Free energy of a lattice gas with plaquette interactions

Each site of the infinite square lattice is empty (0) or occupied (1). Every 2×2 block has Boltzmann weight 1 with no particle; 2 with one particle, just an adjacent pair, just a diagonal pair, three particles or four particles. Bound κ = lim Z^(1/N), where Z sums these weights on a rectangle of N sites with free boundaries. The free energy per site is −kT ln κ.

Bounds are rounded outwards (lower ones down, upper ones up). Gaps and percentages come from the printed numbers.

Let λₙ and μₙ be the growth factors of Z per row on an open strip and on a cylinder, with rows of n sites. Building Z column by column instead uses a matrix S that is symmetric, because the weights are mirror symmetric. Rayleigh's principle for S, with half of a strip as trial vector, gives κ^(n−m) ≥ λₙ/λₘ for odd m < n, and tr Sⁿ gives κⁿ ≤ μₙ for even n (Calkin–Wilf).

Each growth factor is the top eigenvalue of a transfer matrix T. Rows equivalent under spatial symmetry form one class, as do those joined by a slash, which continue alike. Entry (i, j) sums the weights of all rows of class j that can follow one of class i.

Strip of 1, on 0, 1: T = [1 1; 1 1], so λ₁ = 2.
Strip of 2, on 00, 01, 11: T = [1 4 2; 2 4 2; 2 4 2] has the characteristic factor x² − 7x − 6, so λ₂ = (7 + √73)/2 ≈ 7.7720.
Cylinder of 2, joined both ways round, on 00, 01, 11: T = [1 8 4; 4 8 4; 4 8 4] has the characteristic factor x² − 13x − 36, so μ₂ = (13 + √313)/2 ≈ 15.346.
Strip of 3, on 000, 001, 010/011/101/111: T = [1 4 20; 2 6 20; 4 8 20] has the characteristic factor x³ − 27x² − 102x + 40, so λ₃ ≈ 30.321.
Cylinder of 3, on 000, 001, 011/111: T = [1 12 32; 4 20 32; 8 24 32] has the characteristic factor x³ − 53x² − 380x + 640, so μ₃ ≈ 59.233.
Strip of 4, on 0000, 0001, 0010/0011, 0101/0110/0111/1011/1111, 1001: T = [1 4 16 64 4; 2 6 24 64 4; 4 12 24 64 8; 8 16 32 64 8; 4 8 32 64 4] maps (26, 29, 32, 36, 32) to (3086, 3426, 3780, 4256, 3792), so 3780/32 ≤ λ₄ ≤ 3086/26. Numerically, λ₄ ≈ 118.23.
Cylinder of 4, on 0000, 0001, 0011, 0101/0111/1111: T = [1 16 32 112; 4 36 48 112; 8 48 56 112; 16 64 64 112] maps (24, 29, 32, 36) to (5544, 6708, 7408, 8320), so 5544/24 ≤ μ₄ ≤ 7408/32. Numerically, μ₄ ≈ 231.24.
Strip of 5, on 00000, 00001, 00010/00011, 00100, 00101/00110/00111, 01001/10011, 01010/01011/01101/01110/01111/10101/10111/11011/11111, 10001: T = [1 4 16 4 48 32 208 4; 2 6 24 8 72 32 208 4; 4 12 40 8 72 48 208 8; 4 16 32 4 48 64 208 16; 8 24 48 8 72 64 208 16; 8 16 48 16 96 48 208 8; 16 32 64 16 96 64 208 16; 4 8 32 16 96 32 208 4] maps (31, 34, 38, 37, 42, 42, 47, 38) to (14211, 15770, 17468, 17120, 19280, 19336, 21712, 17508), so 14211/31 ≤ λ₅ ≤ 15770/34. Numerically, λ₅ ≈ 461.02.
Cylinder of 6, on 000000, 000001, 000011, 000101/000111, 001001, 001011/001111, 010101/010111/011011/011111/111111: T = [1 24 48 192 48 576 1152; 4 68 112 352 80 768 1152; 8 112 168 448 96 864 1152; 16 176 224 544 128 960 1152; 16 160 192 512 144 960 1152; 32 256 288 640 160 1056 1152; 64 384 384 768 192 1152 1152] maps (32, 39, 43, 48, 47, 53, 59) to (113000, 136924, 151624, 167984, 165200, 185568, 208448), so 167984/48 ≤ μ₆ ≤ 208448/59. Numerically, μ₆ ≈ 3515.7.

Each eigenvalue lies between a Rayleigh quotient and the largest ratio (Tv)ᵢ/vᵢ of a positive vector (Collatz–Wielandt), and what follows uses those enclosures unrounded, or the exact values. The table takes the best m, and gives the least gap so far in ln κ over the estimated entropy, Δ ≈ 0.682 per site.
n | m | κ ≥ | κ ≤ | gap/Δ | time
2 | 1 | 3.8860 | 3.9174 | 1.2% | <0.01 s
3 | 1 | 3.8936 | – | 0.89% | <0.01 s
4 | 3 | 3.89919 | 3.89957 | 0.014% | <0.01 s
5 | 3 | 3.89933 | – | 0.0090% | <0.01 s
6 | 5 | 3.8994382 | 3.8994439 | 0.00021% | <0.01 s
7 | 5 | 3.8994407 | – | 0.00012% | <0.01 s
8 | 7 | 3.899442599 | 3.899442694 | 3.6×10⁻⁶% | <0.01 s
9 | 7 | 3.899442644 | – | 1.9×10⁻⁶% | <0.01 s
10 | 9 | 3.8994426777 | 3.8994426794 | 6.4×10⁻⁸% | 0.01 s

Parity matters here: λ₃/λ₂ = 3.9013 exceeds κ and μ₃^(1/3) = 3.8981 is below κ. In ln κ, the row n = 4 lies 0.0095% of Δ below the best lower bound and 0.0048% above the best upper one, whereas the naive λ₄^(1/4) = 3.297 lies 25% below the lower.

Altogether 1.36083363977 ≤ ln κ ≤ 1.36083364021. Averaging each interaction independently, like Pauling, gives κ ≈ 2 × 31/16 = 3.8750, whose logarithm lies 0.92% of Δ below the lower bound.